Closed-walk bounds for the Γ-matrix Kitaev model on the stacked star lattice, K = (1, 1, 1)

Spins 3/2, each with five anticommuting Hermitian matrices Γ that square to 1, sit on the infinite stacked star lattice (identical layers directly above each other). Its 3D cell has six sites (A1 to A6), and A6(0,−1,0) is A6 shifted by (0,−1,0) cells. Each cell's 15 bonds form three symmetry classes:
class 1, K₁ = 1: A1–A2, A1–A3, A2–A3, A4–A5, A4–A6, A5–A6 (in a layer, making triangles)
class 2, K₂ = 1: A1–A6(0,−1,0), A2–A4, A3–A5(−1,0,0) (in a layer, making dimers)
class 3, K₃ = 1: A1–A1(0,0,1), A2–A2(0,0,1), A3–A3(0,0,1), A4–A4(0,0,1), A5–A5(0,0,1), A6–A6(0,0,1) (between layers, making chains)
A site uses a different Γ for each of its bonds in H = Σ K ΓᵢΓⱼ. Bound the ground-state energy per site, e, without assuming a flux sector.

Bounds are rounded outwards (lower ones down, upper ones up), and any percentage after “over” down. Gaps come from the printed bounds.

Kitaev's mapping turns H into free Majorana fermions with conserved bond signs uᵢⱼ = −uⱼᵢ = ±1. For the best signs, e = −⟨|ε|⟩/2, averaged over the eigenvalues ε of Mᵢⱼ = iKuᵢⱼ. Row sums show |ε| ≤ 5. The moments μₙ = ⟨εⁿ⟩ count closed walks, and odd loops cancel against their reverses. Let w₁, w₂, w₃, w₄, w₅, w₆ be the mean product of iu around these loops, from −1 (π flux) to 1:
w₁: A1–A2–A2(0,0,1)–A1(0,0,1), six squares a cell
w₂: A2–A4–A4(0,0,1)–A2(0,0,1), three squares a cell
w₃: A1–A2–A4–A4(0,0,1)–A2(0,0,1)–A1(0,0,1), twelve hexagons a cell
w₄: A1–A2–A2(0,0,1)–A2(0,0,2)–A1(0,0,2)–A1(0,0,1), six hexagons a cell
w₅: A1–A2–A2(0,0,1)–A1(0,0,1)–A3(0,0,1)–A3, six hexagons a cell
w₆: A2–A4–A4(0,0,1)–A4(0,0,2)–A2(0,0,2)–A2(0,0,1), three hexagons a cell
With ΣK² = 5 at A1,
  μ₂ = 5
  μ₄ = 45 + 8w₁ + 4w₂
  μ₆ = 483 + 192w₁ + 96w₂ + 24w₃ + 12w₄ + 12w₅ + 6w₆
  μ₈ = 5673 + 3552w₁ + 1792w₂ + 800w₃ + 400w₄ + 368w₅ + 200w₆ + 536v
where −1 ≤ v ≤ 1 averages the 165 further loops a cell that 8 steps can trace.

Cauchy–Schwarz gives e ≥ −√μ₂/2 ≥ −1.1181. An even polynomial that touches t = |ε| from above at 2 and 3 uses more:
  1116 + 583t² − 32t⁴ + t⁶ − 1500t = (t − 2)²(t − 3)²(31 + 10t + t²) ≥ 0.
Averaging gives 1500⟨|ε|⟩ ≤ 3074 − 64w₁ − 32w₂ + 24w₃ + 12w₄ + 12w₅ + 6w₆, which is at most 3224, at w₁ = −1, w₂ = −1, w₃ = 1, w₄ = 1, w₅ = 1 and w₆ = 1. So e ≥ −403/375 > −1.0747.

For a trial sector, take u = 1 along each bond as listed, but −1 on A2–A4, A1–A1(0,0,1), A5–A5(0,0,1), A2(0,0,1)–A3(0,0,1), A4(0,0,1)–A6(0,0,1), A1(0,0,1)–A1(0,0,2) and A5(0,0,1)–A5(0,0,2), repeated by (1,0,0), (0,1,0) and (0,0,2). Then w₁ = −1, w₂ = −1, w₃ = 1, w₄ = 1, w₅ = 1 and w₆ = 1, and this sector has μ₄ = 33 and μ₆ = 249. Hölder's inequality gives e ≤ −√(μ₂³/μ₄)/2 ≤ −0.9731, and polynomials under |ε| of degree 8 and 32 give −1.0357 and −1.0597. An uncertified band sum is −1.0602.

Any even polynomial above |ε| on [0, 5] bounds e from below once every loop is given its worst flux. A linear program picks one of each degree, and Sturm's theorem checks it. The last two columns describe the uncertified optimum, and like the gap they use the loop relations.
degree | loop types | e ≥ | with loop relations | relative gap to −1.0597 | touches at t | w₁, w₂, w₃, w₄
2 | 0 | −1.1181 | −1.1181 | 5.5% | 2.2 | –
4 | 2 | −1.1004 | −1.1004 | 3.8% | 2.1, 5.0 | −1, −1
6 | 6 | −1.0708 | −1.0708 | 1.0% | 1.6, 2.8 | −1, −1, 1, 1
8 | 19 | −1.0708 | −1.0691 | 0.89% | 1.5, 2.8, 5.0 | −1, −1, 1, 1
10 | 92 | −1.0708 | −1.0642 | 0.42% | 1.3, 2.5, 3.3 | −0.99, −0.99, 1, 1
The 2073 loop relations at degree 10 are among the linear inequalities that follow when two loops' signs fix that of a third.

The best lower bound is the table's entry for degree 10 with loop relations, from a separate polynomial that isn't printed. So −1.0642 ≤ e ≤ −1.0597. At degree 10 with the loop relations, w₁ ≥ −0.86 would force e ≥ −1.0593, so over 93% of those squares have π flux; and w₂ ≥ −0.8 would force e ≥ −1.0596, so over 90% of those squares have π flux; and w₃ ≤ 0.81 would force e ≥ −1.0594, so over 90% of those hexagons have zero flux. Only w₁, w₂ and w₃ were tested in this way.